Smearing bounds for an electron gas in four bands

Point charges Z fill space on a rigid background of charge density −3/(4πr_s³), with Coulomb forces, in Hartree units. We bound the ground-state energy per particle, ε, at r_s = 0.3, 2, 8 and 30.

Species | Fixed share | Z | Principal masses | Statistics
A | 0.1 | 1 | 1, 1, 5 | Fermi, six flavours
B | 0.1 | 1 | 2, 2, 10 | Fermi, eight flavours
C | 0.4 | 1 | 4 | Fermi, eight flavours
D | 0.4 | 1 | 8, 8, 160 | Fermi, eight flavours

Bounds are rounded outwards (lower ones down, upper ones up) unless marked ≈, and each species' trial energy is rounded up. Gaps come from the printed numbers.

Following Lieb and Narnhofer, smear each charge over a radius R, with a share Q(y) of it within yR. By Newton's theorem that lowers the repulsion, and with the self-energies Z²α/R added the electrostatic energy is positive. Here α = (1 + ∫₀¹Q²/y² dy)/2. The background costs ZβR²/(2r_s³) more, with β = ∫₀¹y² dQ. The best R = r_s∛(Zα/β) bounds the potential energy by −cZ^(5/3)/r_s, where c = (3/2)∛(α²β).

(a) The density ∝ y³(1 + 3y)(1 − y²) has Q = (28/23)y⁶ + (72/23)y⁷ − (21/23)y⁸ − (56/23)y⁹, so Q²/y² = (784/529)y¹⁰ + (4032/529)y¹¹ + (4008/529)y¹² − (6160/529)y¹³ − (7623/529)y¹⁴ + (2352/529)y¹⁵ + (3136/529)y¹⁶. Then 2α = 1 + 784/5819 + 336/529 + 4008/6877 − 440/529 − 2541/2645 + 147/529 + 3136/8993 = 7631529/6429995, and β = 21/23 + 56/23 − 84/115 − 504/253 = 791/1265. So ∛(α/β) = 0.9827 and c ≤ 0.9059.

(b) The density ∝ (1 + 2y³)(1 − y⁴) has Q = (35/34)y³ + (35/34)y⁶ − (15/34)y⁷ − (21/34)y¹⁰, so Q²/y² = (1225/1156)y⁴ + (1225/578)y⁷ − (525/578)y⁸ + (1225/1156)y¹⁰ − (630/289)y¹¹ + (225/1156)y¹² − (735/578)y¹⁴ + (315/578)y¹⁵ + (441/1156)y¹⁸. Then 2α = 1 + 245/1156 + 1225/4624 − 175/1734 + 1225/12716 − 105/578 + 225/15028 − 49/578 + 315/9248 + 441/21964 = 96106171/75380448, and β = 21/34 + 105/136 − 35/102 − 35/68 = 217/408. So ∛(α/β) = 1.062 and c ≤ 0.9002.

(c) The density ∝ y³(1 − y³) has Q = 3y⁶ − 2y⁹, so Q²/y² = 9y¹⁰ − 12y¹³ + 4y¹⁶. Then 2α = 1 + 9/11 − 6/7 + 4/17 = 1566/1309, and β = 9/4 − 18/11 = 27/44. So ∛(α/β) = 0.9915 and c ≤ 0.9050.

The uniform ball has α = β = 3/5 and c = 9/10, the best of these. Ideal Fermi seas, with the masses' geometric mean, bound the kinetic energy by (0.1 × 0.066928 + 0.1 × 0.027624 + 0.4 × 0.059514 + 0.4 × 0.010962)/r_s² ≈ 0.037646/r_s². From above, fermions take the best of a Fermi sea, a polarized one and a polarized determinant of Gaussians on a bcc lattice. The species are either mixed but independent, or apart in neutral domains, and the table has each one's energy per particle.

r_s | 0.3 | 2 | 8 | 30
ε ≥, (a) | −2.602 | −0.4436 | −0.1127 | −0.03016
ε ≥, (b) | −2.583 | −0.4407 | −0.1120 | −0.02997
ε ≥, (c) | −2.599 | −0.4431 | −0.1126 | −0.03013
ε ≥, uniform balls | −2.582 | −0.4406 | −0.1120 | −0.02996
A mixed | 0.279 (sea) | −0.0715 (polarized) | −0.0340 (crystal) | −0.01138 (crystal)
B mixed | −0.115 (sea) | −0.1071 (crystal) | −0.0392 (crystal) | −0.01211 (crystal)
C mixed | −0.047 (sea) | −0.1637 (crystal) | −0.0615 (crystal) | −0.01910 (crystal)
D mixed | −0.700 (polarized) | −0.2321 (crystal) | −0.0702 (crystal) | −0.02031 (crystal)
ε ≤, mixed | −0.282 | −0.1761 | −0.0600 | −0.01811
A apart | 2.450 (sea) | −0.0726 (sea) | −0.0556 (crystal) | −0.02204 (crystal)
B apart | 0.514 (sea) | −0.1449 (polarized) | −0.0719 (crystal) | −0.02432 (crystal)
C apart | 0.256 (sea) | −0.1831 (crystal) | −0.0788 (crystal) | −0.02529 (crystal)
D apart | −0.714 (polarized) | −0.2933 (crystal) | −0.0926 (crystal) | −0.02719 (crystal)
ε ≤, apart | 0.114 | −0.2123 | −0.0813 | −0.02562
best gap/(0.9/r_s) | 77% | 51% | 27% | 14%